Moment hierarchy for the spin-1/2 XY model on a modulated diamond lattice, J = (1, 0.3, 0.2, 0.3)

Spins 1/2 with Pauli matrices X, Y, Z sit on an infinite diamond lattice with a periodic pattern of couplings. Its 3D cell has four sites (A1, A2, B1, B2), and B2(0,1,0) is B2 shifted by (0,1,0) cells. Each cell's eight bonds form four classes of equivalent bonds:
class 1, J₁ = 1: A1–A2 (making dimers)
class 2, J₂ = 0.3: A1–B1, A2–B2(0,1,0) (making dimers)
class 3, J₃ = 0.2: B1–B2(0,0,1) (making dimers)
class 4, J₄ = 0.3: A1–B1(1,0,0), A1–B1(0,1,0), A2–B2, A2–B2(−1,1,0) (making chains)
At these couplings classes 2 and 4 are also equivalent to each other, but only symmetries that keep each class are used.
H = Σ J (XᵢXⱼ + YᵢYⱼ) counts each bond once. Bound the ground-state energy per site, e.

Bounds and proved ranges are rounded outwards (lower ends down, upper ends up). Gaps and percentages come from the printed numbers.

Let t₁, t₂, t₃, t₄ be the means of ⟨XX + YY⟩ over each class. Then e = 0.25 t₁ + 0.15 t₂ + 0.05 t₃ + 0.3 t₄. Averaged over spin rotations about z, a bond has ⟨XX⟩ = ⟨YY⟩ = t/2. Squares give a first bound. Products are symmetrized, so that anticommuting strings cancel, and a string outside H is bounded by ±1.
Call A1 site 0 and A2, B1, B1(1,0,0), B1(0,1,0) sites 1 to 4, with T₁ = X₀X₁+Y₀Y₁, T₂ = X₀X₂+Y₀Y₂ and T₃ = X₀X₃+X₀X₄+Y₀Y₃+Y₀Y₄. For V = 4 + T₁ + 0.5 T₂ + 0.5 T₃,
  0 ≤ V² = 16 + 8T₁ + 4T₂ + 4T₃ + T₁² + T₁T₂ + T₁T₃ + 0.25 T₂² + 0.5 T₂T₃ + 0.25 T₃².
On average T₁ = t₁, T₂ = t₂, T₃ = 2t₄, T₁² ≤ 4, T₁T₂ ≤ 2, T₁T₃ ≤ 4, T₂² ≤ 4, T₂T₃ ≤ 4 and T₃² ≤ 12, so 8t₁ + 4t₂ + 8t₄ ≥ −32.
Call B1 site 0 and A1, B2(0,0,1), A1(−1,0,0), A1(0,−1,0) sites 1 to 4, with T₁ = X₀X₁+Y₀Y₁, T₂ = X₀X₂+Y₀Y₂ and T₃ = X₀X₃+X₀X₄+Y₀Y₃+Y₀Y₄. For V = 4 + 0.5 T₁ + T₂ + 0.5 T₃,
  0 ≤ V² = 16 + 4T₁ + 8T₂ + 4T₃ + 0.25 T₁² + T₁T₂ + 0.5 T₁T₃ + T₂² + T₂T₃ + 0.25 T₃².
On average T₁ = t₂, T₂ = t₃, T₃ = 2t₄, T₁² ≤ 4, T₁T₂ ≤ 2, T₁T₃ ≤ 4, T₂² ≤ 4, T₂T₃ ≤ 4 and T₃² ≤ 12, so 4t₂ + 8t₃ + 8t₄ ≥ −32.
Multiplying by 0.03125 and 0.00625 and adding gives e ≥ −1.2000.

Any state bounds e from above. These repeat a unit along the given cell vectors, perhaps with commuting or disjoint gates on top, so that interval arithmetic can evaluate them on the infinite lattice.
optimized unit | repeated by | e ≤
four unentangled spins | (1,0,0) (0,1,0) (0,0,1) | −0.75 + 10⁻⁶
four spins with 8 commuting gates exp(−iθSᶻSᶻ), one a bond, in local axes | (1,0,0) (0,1,0) (0,0,1) | −0.8416
one 16-site cluster | (2,0,0) (1,−1,1) (0,2,0) | −0.8358
one 16-site cluster joined by four 4-site gates | (2,0,0) (1,−1,1) (0,2,0) | −0.8473

The matrix ⟨P†Q⟩ over any list of operators is positive semidefinite in every state. A ground state averaged over symmetries keeps its energy, so entries can be equated under translations and 4 point operations, and many vanish or coincide by spin symmetries and time reversal. Optimizing over the remaining entries, or moments, is a semidefinite program, whose dual certificate is verified in interval arithmetic. Lists are centred on A1 and B1, with 1 included, and reach is the sum of an operator's sites' distances from the centre, in bonds. For example, with A1, A2, B1, B1(1,0,0) as sites 0 to 3, the matrix's real part includes
P \ Q | X₀ | X₁ | X₂ | iZ₀Y₂ | iZ₀Y₃
X₀ | 1 | (1/2)t₁ | (1/2)t₂ | (1/2)t₂ | (1/2)t₄
X₁ | (1/2)t₁ | 1 | ⟨X₁X₂⟩ | 0 | 0
X₂ | (1/2)t₂ | ⟨X₁X₂⟩ | 1 | −⟨Z₀Z₂⟩ | 0
iZ₀Y₂ | (1/2)t₂ | 0 | −⟨Z₀Z₂⟩ | 1 | ⟨Y₂Y₃⟩
iZ₀Y₃ | (1/2)t₄ | 0 | 0 | ⟨Y₂Y₃⟩ | 1

rung | operators added (how many at each centre) | moments | e ≥ | relative gap to −0.8473 | uncertified t₁, t₂, t₃, t₄ | seconds
1 | X, Y, Z to reach 1 (15+15); H's own bond strings to reach 1 (8+8) | 24 | −1.0607 | 25% | −1.41, −1.41, −1.41, −1.41 | <0.1
2 | X, Y, Z to reach 2 (51+51); H's own bond strings to reach 3 (32+32) | 274 | −1.0607 | 25% | −1.41, −1.41, −1.41, −1.41 | <0.1
3 | other Pauli strings on bonds to reach 1 (28+28) | 312 | −0.9105 | 7.5% | −1.45, −1.07, −1.26, −1.07 | <0.1
4 | products of spins two steps apart to reach 2 (162+162) | 1370 | −0.8834 | 4.3% | −1.45, −1.02, −1.23, −1.02 | 1
5 | three-spin products to reach 2 (162+162) | 1370 | −0.8795 | 3.8% | −1.46, −1.01, −1.21, −1.01 | 1
6 | X, Y, Z to reach 3 (123+123); other Pauli strings on bonds to reach 3 (112+112) | 3672 | −0.8681 | 2.5% | −1.44, −1.00, −1.15, −1.00 | 12
Three-spin products live on connected triples.

Starting from rung 5's −0.8795, each group of operators is either dropped or extended by one shell, and the extensions' gains were used to choose rung 6:
operators | e ≥ if dropped | next reach (how many) | moments | e ≥ if extended
X, Y, Z | −0.8795 | 3 (123+123) | 2904 | −0.8702
H's own bond strings | −0.8798 | 5 (104+104) | 2977 | −0.8779
other Pauli strings on bonds | −0.8802 | 3 (112+112) | 2906 | −0.8746
products of spins two steps apart | −0.9008 | not run | – | –
three-spin products | −0.8834 | 3 (486+486) | 2906 | −0.8729
Dropping products of spins two steps apart costs most, 0.0213 or 66% of that rung's gap. Of the extensions that were run, that of X, Y, Z gains most, 0.0093 or 29% of that rung's gap. Adding other Pauli strings on bonds gained 0.1502 at first, but only 0.0007 of that is lost by dropping them now.

Rung 6 raises the −1.2000 worked out above to −0.8681, with a separate certificate that isn't printed. So −0.8681 ≤ e ≤ −0.8473, which is 0.0973 to 0.1181 below the unentangled state's −0.75. Quantum Monte Carlo on 1024 sites at temperature 1/10 gives an uncertified −0.8519 ± 0.0002, 78% of the way from the lower bound to the upper. Minimizing and maximizing a mean under rung 5 and e ≤ −0.8473 bounds it too.
symmetry-averaged mean | rung 6, uncertified | best trial state | proved range
t₁ | −1.444 | −1.450 | −1.730 to −1.113
t₂ | −0.999 | −0.966 | −1.323 to −0.621
t₃ | −1.148 | −1.002 | not run
t₄ | −0.999 | −0.966 | −1.205 to −0.725
XX on A1–B2 (2 steps) | 0.459 | not run | 0.325 to 0.556
XX on A1–A1(1,0,0) (2 steps) | 0.377 | not run | 0.114 to 0.526
XX on A1–A2(1,0,0) (3 steps) | −0.377 | not run | −0.602 to −0.016
XX on A1–A2(−1,0,0) (3 steps) | −0.377 | not run | not run
XX on A1–B2(1,0,0) (4 steps) | 0.427 | not run | not run

At other values of J₃, rung 5 and a state with commuting gates, its repeating unit and angles chosen afresh for each row, give these bounds, beside the rung's uncertified means:
J₃ | e ≥ | e ≤ | relative gap | t₁ | t₂ | t₃ | t₄ | XX on A1–B2
−0.4 | −0.9445 | −0.8985 | 5.1% | −1.49 | −0.96 | 1.38 | −0.96 | 0.45
−0.2 | −0.8795 | −0.8416 | 4.5% | −1.46 | −1.01 | 1.21 | −1.01 | 0.46
0 | −0.8279 | −0.7908 | 4.7% | −1.43 | −1.04 | 0.00 | −1.04 | 0.48
0.4 | −0.9445 | −0.8985 | 5.1% | −1.49 | −0.96 | −1.38 | −0.96 | 0.45
0.6 | −1.0167 | −0.9612 | 5.8% | −1.54 | −0.91 | −1.50 | −0.91 | 0.42
1 | −1.1740 | −1.1028 | 6.5% | −1.64 | −0.79 | −1.64 | −0.79 | 0.37